A moment bootstrap for the Hubbard model on the lonsdaleite lattice at n = 1

Spin-½ electrons move on an infinite three-dimensional lattice with sites A, B, C and D in each cell. Each cell's bonds, with the far end's cell offset in brackets, are of two types:
  α: A–B, C–D
  β: B–C, C–B(1,0,0), C–B(0,1,0), D–A(0,0,1), D–A(1,0,1), D–A(0,1,1)
Each site has four bonds.

  H = −Σ_bonds t T_ij + Σ_sites (U/2) q_i²,

with T_ij = Σ_σ (c†_iσ c_jσ + h.c.) and q_i = n_i − 1. Here t = 1 and U = 12. There is n = 1 electron per site, and e is the ground-state energy per site. Which families of operators raise the lower bound on e most?

Bounds on e are rounded outwards (lower ones down, upper ones up), and a tiny safety margin can shift even round values. Gaps and percentages come from the rounded bounds.

For any operators O_a, the matrix ⟨O_a† O_b⟩ is positive semidefinite. The expectation values (moments) of a ground state averaged over the symmetries of H, particle–hole included, obey this. So the least energy of all symmetric moments that do, and that have the given density, is a lower bound, which a sum of squares certifies. Sites are named by position, so B100 is site B of cell (1,0,0). The equation of motion
  [c↑(A111), H] = −[c↑(D010) + c↑(D100) + c↑(D110) + c↑(B111)] + 12(n↓(A111) − ½) c↑(A111)
suggests which O to try.

Positive density matrices on single bonds, kept throughout, give e ≥ −2.0001. At that optimum the amplitudes g = ⟨c†_i↑ c_j↑⟩ around a site have Σg² = 4 × 0.400² ≈ 0.640, above Pauli's limit ⟨n↑⟩(1 − ⟨n↑⟩) = 0.500 × 0.500 ≈ 0.250. Operators are taken from windows: those of radius 0 to 2, counted in bonds, around the sites B000 C000 B010 B100 hold 4, 14 and 39 sites. Taking as O every c_i and c†_i in the largest window gives −1.5148. That optimum has Σg² = 4 × 0.2323² ≈ 0.216. The site is empty, spin up, spin down or doubly occupied with probabilities 0.0286, 0.4714, 0.4714 and 0.0286, for which Cauchy–Schwarz allows 0.4714(√0.0286 + √0.0286)² ≈ 0.054, so no state has these moments. Adding b_iσ = (2n_i,−σ − 1)c_iσ gives −0.5781. With windows of radius 0, 1 and 2 this bound is −1.0576, −0.5920 and −0.5781.

Upper bounds come from trial states. Uncorrelated sites, filled at random so as to minimize just the on-site terms, have energy 0. A Hartree–Fock state (local spins up to 0.47, hardly any net spin) gives e ≤ −0.3255. Separate rods holding 3/4 of the bonds, in matrix-product states of bond dimension 50, give e ≤ −0.2819. A gap is the distance from a lower bound to −0.3255, relative to the energy 0.3255 gained over the uncorrelated sites.

Each round now tries every remaining family and keeps the best. One-site operators fill the window of radius 2, and the others that of radius 1, which has 13 bonds. Here a pair i, j is a bond; a triple i, j, k is any three connected sites; l is two bonds from i; S is the spin. Adjoints and all spin components are included. The 4-site ρ is the density matrix of the sites B000 C000 D000 A001. A ground state also has ⟨[H, O]⟩ = 0, which is tried for number-conserving O of low degree whose equation needs no new moments. Trials above a size limit were skipped. Each entry is the rise of the rounded lower bound, in percent of the distance 0.2526 from −0.5781 to the upper bound, and 0 stands for anything under 0.05.
family | new moments at first | round 1 | round 2 | round 3 | round 4 | round 5 | round 6
{n_i, n_i², S_i, c†_i c_j} | 184 | 0 | 0 | 0 | 0 | 0 | 0
{c_i c_i, c_i c_j} | 58 | 0 | 0 | 0 | 0 | 0 | 0
q_i c_j | 93 | 12.4 | 0.3 | 0.1 | 0.2 | 0.2 | kept
S_i c_j | 110 | 43.1 | kept | kept | kept | kept | kept
c†_i c_j c_j | 92 | 1.2 | 0.1 | 0.1 | 0.2 | 0.1 | 0.2
q_i q_j | 14 | 0 | 0 | 0 | 0 | 0 | 0
{c†_i b_j, b†_i b_j} | 183 | 0 | 0 | 0 | 0 | 0 | 0
S_i b_j | 110 | 30.4 | 10.3 | kept | kept | kept | kept
c†_i c_j c_k | 728 | 3.8 | 2.9 | not tried | not tried | not tried | not tried
q_i q_j c_k | 459 | 0 | 0 | 0 | 0 | 0 | 0
c†_i c_l | 224 | 0 | 0 | 0 | 0 | 0 | 0.7
q_i c_l | 228 | 0.2 | 0.1 | 0.2 | 0.2 | 0.1 | 0.1
4-site ρ | 264 | 0 | 1.3 | 1.5 | kept | kept | kept
⟨[H, O]⟩ = 0 | 0 | 0 | 0.2 | 0.4 | 0.4 | kept | kept
Once S_i c_j is in, the gain from 4-site ρ grows from 0% to 1.3%. Once q_i c_j is in, the gain from c†_i c_l grows from 0% to 0.7%. Most of what q_i c_j offered in round 1 is also supplied by S_i c_j.

In the ladder each row adds to those above it. The last columns are some uncertified means at one optimum. Sums and limits use their unrounded values.
added | moments | largest matrix | seconds for this solve alone | lower bound | gap | q_i² | T_ij on α | T_ij on β | S_i·S_j on α | S_i·S_j on β | Σg² | its Cauchy–Schwarz limit
bonds only | 13 | 4 | <0.1 | −2.0001 | 514% | 0.200 | 1.600 | 1.600 | −0.600 | −0.600 | 0.640 | 0.160
c_i | 31 | 39 | <0.1 | −1.5148 | 365% | 0.057 | 0.929 | 0.929 | −0.707 | −0.707 | 0.216 | 0.054
b_i | 78 | 78 | <0.1 | −0.5781 | 78% | 0.075 | 0.517 | 0.514 | −0.470 | −0.468 | 0.066 | 0.070
S_i c_j | 188 | 104 | 0.3 | −0.4692 | 44% | 0.075 | 0.475 | 0.455 | −0.320 | −0.333 | 0.053 | 0.069
S_i b_j | 347 | 130 | 0.6 | −0.4431 | 36% | 0.074 | 0.457 | 0.439 | −0.328 | −0.343 | 0.049 | 0.069
4-site ρ | 597 | 130 | 0.9 | −0.4392 | 35% | 0.075 | 0.454 | 0.440 | −0.312 | −0.337 | 0.049 | 0.069
⟨[H, O]⟩ = 0 | 597 | 130 | 0.8 | −0.4381 | 35% | 0.074 | 0.459 | 0.436 | −0.313 | −0.338 | 0.049 | 0.069
q_i c_j | 734 | 156 | 2 | −0.4377 | 34% | 0.074 | 0.458 | 0.435 | −0.312 | −0.338 | 0.049 | 0.069
c†_i c_l | 953 | 156 | 3 | −0.4359 | 34% | 0.075 | 0.453 | 0.439 | −0.300 | −0.336 | 0.049 | 0.069
A spin with four neighbours has Σ_j S_i·S_j ≥ −1.5. In the row 'b_i', a site holds a spin with probability 0.924, which allows −1.386, yet the sum is −1.874. The later rows respect this to 0.01.

From the bound −0.4359 after round 6, leaving out b_i costs 0.1531; c_i costs 0.1363; S_i c_j costs 0.0508; S_i b_j costs 0.0264; 4-site ρ costs 0.0029; q_i c_j costs 0.0022; c†_i c_l costs 0.0018; ⟨[H, O]⟩ = 0 costs 0.0011.

The gap 0.1104 of the best bound splits among the terms of H by the difference of their uncertified means:
term | coefficient per site | mean in the bound | in the best trial state | part of the gap
q_i² | 6 | 0.0749 | 0.0524 | −0.135
T_ij on α bonds | −0.5 | 0.4528 | 0.3204 | 0.066
T_ij on β bonds | −1.5 | 0.4393 | 0.3197 | 0.179

Result: −0.4359 ≤ e ≤ −0.3255, a gap of 34%.